Bounds on the lowest ²B₂ and ⁴B₂ levels of He₃H⁴⁺ (75° rhombus, R = 1.25 bohr)

Three electrons move in the continuum around fixed nuclei: He(1), He(2), He(3) and H go round a rhombus of side R, whose angle at He(1) is 75°, where R = 1.25. In atomic units Ĥ = h₁ + h₂ + h₃ + 1/r₁₂ + 1/r₁₃ + 1/r₂₃, with h = −∇²/2 − 2/r_He(1) − 2/r_He(2) − 2/r_He(3) − 1/r_H. Energies omit the nuclear repulsion, 2·2/1.25 + 2·4/1.25 + 2/1.522 + 4/1.983 ≈ 12.931. The point group is C2v, with He(1) at (0, 0.99, −0.11), He(2) at (0, 0, 0.65), He(3) at (0, −0.99, −0.11) and H at (0, 0, −0.87). In each of the sectors ²B₂ (transforming like y) and ⁴B₂, the levels are E₀ ≤ E₁ ≤ …, with each multiplet counted once. Enclose E₀.

Bounds are rounded outwards (lower ones and ρ down, upper ones up). Percentage gaps come from the printed numbers.

The simplest bound unites the centres. With the hydrogen-like g_A = −∇²/2 − 7/r_A, h = (2/7)g_He(1) + (2/7)g_He(2) + (2/7)g_He(3) + (1/7)g_H, so dropping the repulsion and filling each g's shells gives at least −55.125 for doublets (1s² 2s) and −36.75 for quartets (1s 2s 2p). The states of h below −1.24 are counted by the eigenvalues above 1 of its Birman–Schwinger kernel. Expanding that in 2024 Sturmians, with a bound on the rest, shows that eigenvalue number 29 is at most 0.961, so there are only 28: 12×a₁ + 7×b₂ + 6×b₁ + 3×a₂. Gaussian orbitals |i⟩ approximate those, and 3×b₂ + 4×a₁ + a₂ + b₁ more allow for correlation. Bounds on their residuals prove h ≥ Σ eᵢ|i⟩⟨i| − 1.24(1 − P), where P projects on all 37. These are the main ones used below, with their radius about the centre of charge, their mean inverse distance from each kind of centre (which shows where they sit) and their e:

orbital | √⟨r²⟩ | ⟨1/r_He(1)⟩ | ⟨1/r_He(2)⟩ | ⟨1/r_H⟩ | e
1a₁ | 0.913 | 1.07 | 1.58 | 0.89 | −6.328
1b₂ | 1.18 | 1.41 | 0.83 | 0.79 | −5.136
2a₁ | 1.15 | 0.94 | 1.54 | 0.98 | −4.600
3a₁ | 1.38 | 1.02 | 0.74 | 1.18 | −3.515
1b₁ | 1.4 | 0.71 | 0.83 | 0.72 | −3.482
4a₁ | 1.9 | 0.60 | 0.70 | 0.64 | −2.802
2b₂ | 1.7 | 0.69 | 0.73 | 0.63 | −2.662
1a₂ | 1.9 | 0.65 | 0.59 | 0.57 | −2.455
5a₁ | 1.9 | 0.57 | 0.69 | 0.62 | −2.343

Without repulsion a configuration has its bare energy, the sum of its e. Bazley's projection restores part of the repulsion: by Cauchy–Schwarz, 1/r₁₂ is at least the operator that is (Q r₁₂ Q)⁻¹ on a set Q of orbital pairs and 0 elsewhere. One use of it is to split Ĥ into pairs, as half the sum of hᵢ + hⱼ + 2/rᵢⱼ. Each term is then above −10.172 (³B₂) as a triplet and −10.791 (¹A₁) as a singlet. That gives (3/4)(−10.172 − 10.791) ≥ −15.723 for doublets, which have on average 3/2 pairs of each kind, and (3/2)(−10.172) ≥ −15.258 for quartets, whose three pairs are all triplets. With the three projected repulsions kept together, a state with an electron outside P is only known to lie above the other two electrons' bound plus that electron's −1.24. That is a ceiling on the bounds, at −11.666 − 1.24 = −12.906 for doublets and −10.804 − 1.24 = −12.044 for quartets. With all pairs in Q, the sectors with the lowest bounds are:

sector | lowest configuration | bare | configurations | E₀ ≥
²B₂ | (1a₁)² 1b₂ | −6.328 − 6.328 − 5.136 = −17.792 | 4436 | −15.315
²A₁ | (1a₁)² 2a₁ | −6.328 − 6.328 − 4.600 = −17.256 | 4560 | −14.734
²B₁ | (1a₁)² 1b₁ | −6.328 − 6.328 − 3.482 = −16.138 | 3996 | −13.822
²A₂ | (1a₁)² 1a₂ | −6.328 − 6.328 − 2.455 = −15.111 | 3880 | −13.079
⁴B₂ | 1a₁ 1b₂ 2a₁ | −6.328 − 5.136 − 4.600 = −16.064 | 2038 | −14.042
⁴A₂ | 1a₁ 1b₂ 1b₁ | −6.328 − 5.136 − 3.482 = −14.946 | 1868 | −13.023
⁴A₁ | 1a₁ 2a₁ 3a₁ | −6.328 − 4.600 − 3.515 = −14.443 | 1992 | −12.485
⁴B₁ | 1a₁ 2a₁ 1b₁ | −6.328 − 4.600 − 3.482 = −14.410 | 1872 | −12.434

The next bare energies in ²B₂ are 1a₁ 1b₂ 2a₁ at −16.064, (1a₁)² 2b₂ at −15.318 and 1a₁ 1b₂ 3a₁ at −14.979. The next bare energies in ⁴B₂ are 1a₁ 1b₂ 3a₁ at −14.979, 1a₁ 1b₂ 4a₁ at −14.266 and 1a₁ 1b₂ 5a₁ at −13.807. With Q limited to pairs of the lowest orbitals (62 s in all), the ceiling and the first two levels' bounds are:

orbitals | ²B₂ ceiling | E₀ ≥ | E₁ ≥ | ⁴B₂ ceiling | E₀ ≥ | E₁ ≥
2 | −13.007 | −15.533 | −15.458 | −12.169 | −15.458 | −14.373
3 | −12.981 | −15.497 | −14.404 | −12.092 | −14.368 | −14.188
4 | −12.975 | −15.462 | −14.398 | −12.078 | −14.171 | −13.641
6 | −12.952 | −15.434 | −14.375 | −12.073 | −14.155 | −13.177
9 | −12.950 | −15.420 | −13.974 | −12.069 | −14.131 | −13.153
13 | −12.943 | −15.398 | −13.840 | −12.063 | −14.111 | −13.135
28 | −12.935 | −15.377 | −13.813 | −12.057 | −14.092 | −13.101
32 | −12.918 | −15.347 | −13.772 | −12.050 | −14.065 | −13.067
37 | −12.906 | −15.315 | −13.738 | −12.044 | −14.042 | −13.053

For a normalized ψ of K symmetrized correlated Gaussians, λ = ⟨Ĥ⟩ is an upper bound and r = (Ĥ − λ)ψ is the residual. If λ < ρ ≤ E₁, then (Ĥ − E₀)(Ĥ − ρ) ≥ 0, which gives Temple's E₀ ≥ λ − ‖r‖²/(ρ − λ). Even with half its kinetic energy, h is certified to stay above −8.5. So with T the electrons' kinetic energy and any s > 0, Ĥ + c ≥ (T + s)/2 for c = 25.5 + s/2. Dividing the product by Ĥ + c discounts the residual's short wavelengths, and gives the weighted bound E₀ ≥ λ − μ(ρ + c)/(ρ − λ) for a certified μ ≥ 2⟨r|(T + s)⁻¹|r⟩. Both norms are rounded up far enough to cover the rounding of λ.

²B₂ has ρ = −13.738, s = 5 and c = 28:

K | λ | ‖r‖² | μ | Temple's bound | weighted bound | seconds
2 | −14.787 | 16.1 | 0.654 | −30.2 | −23.679 | 0.2
4 | −15.017 | 12.6 | 0.295 | −24.87 | −18.307 | 0.5
8 | −15.116 | 10.8 | 0.169 | −22.96 | −16.866 | 1.0
16 | −15.180 | 6.87 | 0.0713 | −19.95 | −15.886 | 3.0
32 | −15.207 | 5.03 | 0.0314 | −18.64 | −15.512 | 7.9
64 | −15.2194 | 2.97 | 0.0102 | −17.23 | −15.3176 | 26
128 | −15.2228 | 1.54 | 0.00278 | −16.26 | −15.2496 | 92

In the last row ρ − λ = 1.4848, so the weighted bound subtracts 0.00278·14.262/1.4848 ≤ 0.0268.

⁴B₂ has ρ = −13.053, s = 5 and c = 28:

K | λ | ‖r‖² | μ | Temple's bound | weighted bound | seconds
2 | −13.550 | 17.1 | 0.607 | −48.0 | −31.806 | 0.1
4 | −13.812 | 12.3 | 0.246 | −30.1 | −18.657 | 0.3
8 | −13.916 | 10.8 | 0.145 | −26.5 | −16.428 | 0.6
16 | −13.974 | 7.50 | 0.0584 | −22.12 | −14.922 | 2.0
32 | −13.997 | 4.64 | 0.0201 | −18.92 | −14.316 | 7.0
64 | −14.0051 | 2.53 | 0.00594 | −16.67 | −14.0984 | 27
128 | −14.0074 | 1.37 | 0.00159 | −15.45 | −14.0324 | 94

In the last row ρ − λ = 0.9544, so the weighted bound subtracts 0.00159·14.947/0.9544 ≤ 0.0250.

Here are the lower bounds together. In brackets is each one's gap to the best upper bound, relative to the ionization energy (the ion's ground energy, from a separate trial function, less this level's upper bound: −11.621 + 15.222 = 3.601 for ²B₂) and the mean electron repulsion (1.979 for ⁴B₂).

method | ²B₂ | ⁴B₂
united centres | −55.125 (1108%) | −36.75 (1149%)
bare | −17.792 (71%) | −16.064 (104%)
pairs | −15.723 (14%) | −15.258 (63%)
Bazley, 37 orbitals | −15.315 (2.6%) | −14.042 (1.7%)
Temple | −16.26 (29%) | −15.45 (73%)
weighted | −15.2496 (0.74%) | −14.0324 (1.3%)
E₀ ∈ | [−15.2496, −15.2228] | [−14.0324, −14.0074]

⁴B₂ − ²B₂ is in [1.1904, 1.2422], and the first row whose bound on ⁴B₂ proves that order is "Bazley, 37 orbitals". Adding at least 12.930 for the centres puts ²B₂ above −2.320, at least 3.680 above separated ground-state He⁺ + He⁺ + He⁺ + H⁺ (−2 − 2 − 2 = −6). Adding at least 12.930 for the centres puts ⁴B₂ above −1.103, at least 4.897 above separated ground-state He⁺ + He⁺ + He⁺ + H⁺. The lowest doublet is ²B₂, as the same methods give ²A₁ ≥ −14.734, ²B₁ ≥ −13.822 and ²A₂ ≥ −13.079. The lowest quartet is ⁴B₂, as the same methods give ⁴A₂ ≥ −13.023, ⁴A₁ ≥ −12.485 and ⁴B₁ ≥ −12.434. The last trial functions have these means, which are not bounds (Σ runs over the electrons or their pairs, and equivalent centres are averaged):

state | kinetic energy | r₁₂ | Σ1/rᵢⱼ | Σ1/r_He(1) | Σ1/r_He(2) | Σ1/r_H
²B₂ | 6.273 | 1.55 | 2.392 | 3.501 | 3.673 | 2.538
⁴B₂ | 7.594 | 1.72 | 1.979 | 3.362 | 3.784 | 2.565